Bounds on ground-state correlations in the Hubbard model on the triangular lattice at n = 1

Spin-½ electrons move on an infinite two-dimensional lattice. The bond vectors, in the lattice basis, are (1,0), (0,1), (1,1). Each site has six bonds.

  H = −Σ_bonds t T_ij + Σ_sites U d_i,

with T_ij = Σ_σ (c†_iσ c_jσ + h.c.), n_i = n_i↑ + n_i↓ and d_i = n_i↑ n_i↓. Here t = 1 and U = 8. There is n = 1 electron per site, and e is the ground-state energy per site. What can be proved about ⟨d(00)⟩ and ⟨T(00,01)⟩ and about other local means, in any ground state averaged over the translations and point symmetries of H? Sites are named by position, so 10 is the site at (1,0).

Bounds and proved ranges are rounded outwards (lower ends down, upper ends up), and a tiny safety margin can shift even round values. Percentages and ratios come from the printed numbers.

Averaging also over spin rotations changes none of the means bounded here. The state's expectation values (moments) have the given density, and obey four more kinds of constraint. Minimizing and maximizing a mean over all symmetric moments that do so is a semidefinite program, whose dual certifies the range.

Positivity: ⟨O†O⟩ ≥ 0 for every O on one bond, and for all linear combinations of the following. Operators are taken from windows: those of radius 0 to 3, counted in bonds, around the site 00 hold 1, 7, 19 and 37 sites. The largest supplies c_i; b_i. That of radius 1 supplies S_i; {n_i, n_i²}; c_i c_i; c†_i c_j; c_i c_j; ñ_i c_j; S_i c_j; c†_i c_j c_j; S_i S_j; S_i c_l. Here a pair i, j is a bond; l is two bonds from i; ñ_i = n_i − 1; b_iσ = (2n_i,−σ − 1)c_iσ; S is the spin. Adjoints and all spin components are included. Positivity is also imposed for all O on the sites 00 01 10 11. These involve 706 moments and give e ≥ −0.819.

Energy: a ground state lies below every trial state. Uncorrelated sites, filled at random so as to minimize just the on-site terms, have energy 0. A Hartree–Fock state in a tripled cell (local spins up to 0.44, hardly any net spin) gives e ≤ −0.513. Separate strips holding 5/6 of the bonds, in matrix-product states of bond dimension 120, give e ≤ −0.504. So the moments' energy is held below −0.513.

Stationarity: ⟨[H, O]⟩ = 0 for every number-conserving O. A search among O of low degree gave seven independent equations with no new moments, raising the bound to −0.817. An example follows. We write P_ij = c†_i↑ c†_i↓ c_j↓ c_j↑ + h.c., X_ij = Σ_σ (c†_iσ c_jσ + h.c.) n_i,−σ, Y_ij = Σ_σ (c†_iσ c_jσ + h.c.)(n_i,−σ − n_j,−σ)², S_ij = ½ c†_i σ c_j + h.c. (σ being the Pauli matrices) and R_kij = c†_k↑ c†_k↓ (c_i↓ c_j↑ + c_j↓ c_i↑) + h.c.
O = Σ_σ n_i,−σ c†_iσ c_jσ − h.c., with i = 21, j = 11, gives after merging equivalent terms
  4⟨d(11)⟩ − ⟨n(11) n(21)⟩ + 4⟨S(11)·S(21)⟩ + 2⟨P(11,21)⟩ + 2⟨X(11,21)⟩ + 4⟨Y(11,21)⟩ + 2⟨X(12,21)⟩ + ⟨X(01,21)⟩ − ⟨n(11) T(21,22)⟩ + 4⟨S(11)·S(21,22)⟩ + 2⟨R(11,21,22)⟩ − ⟨n(21) T(11,20)⟩ + 4⟨S(21)·S(11,20)⟩ + 2⟨R(21,11,20)⟩ − 0.5⟨n(21) T(11,31)⟩ + 2⟨S(21)·S(11,31)⟩ + ⟨R(21,11,31)⟩ = 0.
Without stationarity, the moments found at the lowest and highest ⟨d(00)⟩ make it −1.31 and 1.24.

Stability: the state is a ground state of H − μN for some chemical potential μ, so ⟨O†[H − μN, O]⟩ ≥ 0. This is imposed for linear combinations of one-site operators from the window of radius 1. Since μ is unknown, they have to conserve N. For Hermitian O it is the sum rule ⟨[O, [H, O]]⟩ ≥ 0:
  O = d(00) gives 6⟨X(00,01)⟩ ≥ 0;
  O = n(00) gives 6⟨T(00,01)⟩ ≥ 0.

The table has the proved ranges as constraints are added, and then as some are weakened again.
constraints | ⟨d(00)⟩ | ⟨T(00,01)⟩ | seconds
single bonds and energy | 0.000 to 0.437 | 0.173 to 2.000 | 0.1
positivity and energy | 0.015 to 0.184 | 0.212 to 0.661 | 16
+ stationarity | 0.035 to 0.174 | 0.266 to 0.633 | 17
+ stability | 0.035 to 0.174 | 0.266 to 0.633 | 17
no energy ceiling | 0.000 to 0.501 | −0.001 to 0.643 | 12
no energy ceiling and no stability | 0.000 to 0.501 | −0.642 to 0.643 | 12
For ⟨d(00)⟩, stationarity narrows the range by 18%. With no ceiling it is 3.6 times as wide. For ⟨T(00,01)⟩, stationarity narrows the range by 18%. With no ceiling it is 1.8 times as wide, and there stability cuts 50% of the range.

With all constraints, the proved ranges are these, beside uncertified values.
mean | bonds apart | proved range | best trial state
⟨d(00)⟩ | 0 | 0.035 to 0.174 | 0.054
⟨T(00,01)⟩ | 1 | 0.266 to 0.633 | 0.314
⟨T(00,20)⟩ | 2 | −0.394 to 0.290 | −0.034
⟨T(01,10)⟩ | 2 | −0.342 to 0.223 | 0.000
⟨S(00)·S(01)⟩ | 1 | −0.202 to 0.097 | −0.106
⟨S(00)·S(20)⟩ | 2 | −0.588 to 0.227 | −0.098
⟨S(01)·S(10)⟩ | 2 | −0.324 to 0.224 | 0.196
⟨n(00) n(01)⟩ | 1 | 0.906 to 1.071 | 0.983
⟨n(01) n(10)⟩ | 2 | 0.876 to 1.177 | 1.000
⟨n(00) n(20)⟩ | 2 | 0.775 to 1.216 | 1.000
⟨P(00,01)⟩ | 1 | −0.026 to 0.089 | 0.016

The sign of the spin correlation is left open for ⟨S(00)·S(01)⟩, ⟨S(00)·S(20)⟩ and ⟨S(01)·S(10)⟩. The energy itself is known to 59% of the 0.513 gained over the uncorrelated sites: −0.817 ≤ e ≤ −0.513.